Bounds from concavity in the two-orbital Hubbard model on the square lattice at n = 2

Spin-½ electrons move on an infinite two-dimensional lattice. Each site i also has a second orbital, labelled i′. The bond vectors, in the lattice basis, are (1,0), (0,1). Each site has four bonds.

  H = Σ_bonds [−t T_ij − t′ T_i′j′] + Σ_sites [(U/2) q_i² + (U₂/2) q_i′² + U′ q_i q_i′],

with T_ij = Σ_σ (c†_iσ c_jσ + h.c.) and q_i = n_i − 1. Here t = 1, t′ = 1, U = 8, U₂ = 8 and U′ = 8. There are n = 2 electrons per site, and e is the ground-state energy per site. What do energy bounds at other values of t′ prove about w = ⟨∂H/∂t′⟩ per site, in any ground state at t′ = 1?

Bounds on e and w are rounded outwards (lower ones down, upper ones up). Gaps come from the printed numbers.

Here w = −2⟨T_i′j′⟩, averaged over equivalent terms. The ground state at t′ = 1 is a trial state at any other t′, so e(t′) ≤ e(1) + (t′ − 1)w. A lower bound at a larger t′ therefore limits w from below, and one at a smaller t′ from above.

Lower bounds come from Anderson's argument. In a symmetry-averaged state equivalent terms have equal means, so one cell of H has the same mean as any cluster operator h with the same total coefficient for each type of term. That mean is at least the lowest level of h over all particle numbers. The coefficients are optimized on the sites 00 01, and then on 00 01 10 11, in 1 s a point. Sites are named by position, so 10 is the site at (1,0). Upper bounds are from mean-field states or strips in matrix-product states of bond dimension up to 64. The gap between the two is given relative to the energy that the upper bound gains over uncorrelated sites, filled at random so as to minimize just the on-site terms. These have energy 0.

At t′ = 1, with sites numbered from 1 as listed, the coefficients on two sites round to
  h = −2 T_12 − 2 T_1′2′ + 4(q_1² + q_2²)/2 + 4(q_1′² + q_2′²)/2 + 8(q_1 q_1′ + q_2 q_2′)/2.
With 0, 1, 2, … electrons the lowest levels are about 16.00, 8.00, 1.53, −2.93, −5.489, −2.93, 1.53, 8.00, 16.00. The proved minimum gives e ≥ −5.4892 ≥ −5.490.

At t′ = 2, the coefficients on two sites round to
  h = −2 T_12 − 4 T_1′2′ + 4(q_1² + q_2²)/2 + 4(q_1′² + q_2′²)/2 + 8(q_1 q_1′ + q_2 q_2′)/2.
The levels are about 16.00, 6.00, −2.25, −6.68, −9.211, −6.68, −2.25, 6.00, 16.00. The proved minimum gives e ≥ −9.2112 ≥ −9.212.

The table's other lower bounds, including all those on 4 sites, come from separate certificates that are not shown. Unless stated otherwise, what follows uses the better lower bound in each row.
t′ | lower bound, 2 sites | lower bound, 4 sites | upper bound | gap
0 | −2.473 | −1.052 | – | –
0.25 | −2.947 | −1.207 | – | –
0.5 | −3.739 | −1.537 | −0.588 | 161%
0.75 | −4.598 | −1.919 | – | –
1 | −5.490 | −2.328 | −0.931 | 150%
1.5 | −7.328 | −3.193 | – | –
2 | −9.212 | −4.096 | −2.059 | 99%
3 | −13.054 | −5.967 | – | –
4 | −16.952 | −7.886 | – | –

The chords from t′ = 1 are:
  to 0: w ≤ (−0.931 + 1.052) ≤ 0.121
  to 0.25: w ≤ (−0.931 + 1.207)/0.75 ≤ 0.368
  to 0.5: w ≤ (−0.931 + 1.537)/0.5 ≤ 1.212
  to 0.75: w ≤ (−0.931 + 1.919)/0.25 ≤ 3.952
  to 1.5: w ≥ (−3.193 + 0.931)/0.5 ≥ −4.524
  to 2: w ≥ (−4.096 + 0.931) ≥ −3.165
  to 3: w ≥ (−5.967 + 0.931)/2 ≥ −2.518
  to 4: w ≥ (−7.886 + 0.931)/3 ≥ −2.319
So −2.319 ≤ w ≤ 0.121, from t′ = 4 and 0. The trial state has −0.871 (uncertified). With two sites the range is −5.341 to 1.542. The short chord to 1.5 is not the best, and over so small a step the gap 1.397 amounts to 2.8 in w.

At t′ = 0.5 the best chords go to 4 and 0: w ≥ (−7.886 + 0.588)/3.5 ≥ −2.086 and w ≤ (−0.588 + 1.052)/0.5 ≤ 0.928, against −0.481 in the trial state.
At t′ = 2 the best chords go to 4 and 0: w ≥ (−7.886 + 2.059)/2 ≥ −2.914 and w ≤ (−2.059 + 1.052)/2 ≤ −0.503, against −1.319 in the trial state.
These two ranges overlap, so they do not prove that w changes at all. Concavity also fills in the table: e(1.25) is at least the average of −2.328 and −3.193, so at least −2.761, and at most −0.931 + 0.25 × (0.121) ≤ −0.900.